Delsarte–Yudin bounds for 11 axes on ℝP² with the harmonic contact repulsion max(0, 1 − r/0.8)²

N = 11 undirected axes in ℝ³ act as classical particles. Two at an angle θ have the distance r = sin θ. The energy E sums max(0, 1 − r/0.8)² over all 55 pairs, and E₀ is its minimum. Particles may coincide.

Bounds are rounded outwards (lower ones down, upper ones up). Gaps and the slack on the trial come from the printed bounds, and shares of the slack are rounded so that they add up.

Write max(0, 1 − r/0.8)² as f(t), with t = cos²θ. The zonal polynomials of ℝP² are P₁ = (3t − 1)/2, P₂ = (35t² − 30t + 3)/8, P₃ = (231t³ − 315t² + 105t − 5)/16, P₄ = (6435t⁴ − 12012t³ + 6930t² − 1260t + 35)/128, P₅ = (46189t⁵ − 109395t⁴ + 90090t³ − 30030t² + 3465t − 63)/256, … By the addition theorem, each structure factor S_k = 1 + (2/11) Σ_pairs P_k(t) is a sum of squares. For h = Σ c_k P_k,
E = 60.5 c₀ − 5.5 h(1) + Σ_pairs (f − h) + 5.5 Σ_(k≥1) c_k S_k,
so E₀ ≥ 60.5 c₀ − 5.5 h(1) if h ≤ f and c₁, c₂, … ≥ 0. Numerically f = 0.0575 + 0.229 P₁ + 0.238 P₂ + 0.145 P₃ + 0.0675 P₄ + 0.0428 P₅ + 0.0353 P₆ + 0.0243 P₇ + 0.0170 P₈ + … No coefficient with 1 ≤ k ≤ 20 is below −10⁻⁵.

Linear programs find h, and interval arithmetic proves h ≤ f. The dual optimum (uncertified) gives a particle w partners at each contact point t, and its first negative S_k shows the least degree worth trying next. Up to degree 1 nothing beats h = 0 noticeably.
degree | t (w) with w ≥ 0.01 | f(t) | lower bound | next S_k ≤ −0.002 (k ≤ 30) | seconds
2 | 0 (4.1), 0.45 (5.9) | 0, 0.005 | 0.173 | S₃ = −0.45 | 0.04
3 | 0.036 (4.8), 0.478 (5.2) | 0, 0.009 | 0.2714 | S₆ = −1.2 | 0.04
6 | 0 (2.7), 0.104 (2.3), 0.484 (5) | 0, 0, 0.01 | 0.2878 | – | 0.06

The best of 300 descents has, numerically, the point group D2h and 5 kinds of site (4 + 2 + 2 + 2 + 1), with t from 0 to 0.561. Its S_k start 0.00052, 0.0024, 0.024, 2.7, 0.96, 0.17, 0.80, 1.7. Its verified energy gives 0.2878 ≤ E₀ ≤ 0.3173. Relative to the upper bound, the gap is 45% at degree 2, 14% at 3 and 9.3% at 6.

A short certificate is exactly
h = 0.03952 + 0.1519 P₁ + 0.1371 P₂ + 0.0505 P₃ + 0.0035 P₆,
with h ≤ f proved on 13 subintervals. It has h(1) = 0.38252 against f(1) = 1, so E₀ ≥ 0.2871. Its slack on the trial is 0.0302. From unrounded values, the S_k supply 40.4% of that, including S₂ (6.0%), S₃ (22.3%) and S₆ (10.7%). The table shares out the rest, assigning the trial's pairs to the nearest local minimum of f − h.
t | P₁, P₂, P₃, P₆ | f | h | pairs | share of slack
0 | −0.5, 0.375, −0.313, 0.226 | 0 | −0.00001 | 19 | 8.1%
0.106 | −0.341, 0.027, 0.179, −0.124 | 0 | −0.00001 | 8 | 17.1%
0.484 | 0.226, −0.415, −0.111, −0.261 | 0.01042 | 0.01041 | 28 | 34.4%

The same h gives E₀ ≥ 0.01976N² − 0.19126N for every N.
N | lower | upper
9 | −0.121 | 0.078
10 | 0.0634 | 0.1391
11 | 0.2871 | 0.3173
12 | 0.5503 | 0.6159
13 | 0.8530 | 0.9277
A negative bound says less than E₀ ≥ 0, which holds as f ≥ 0.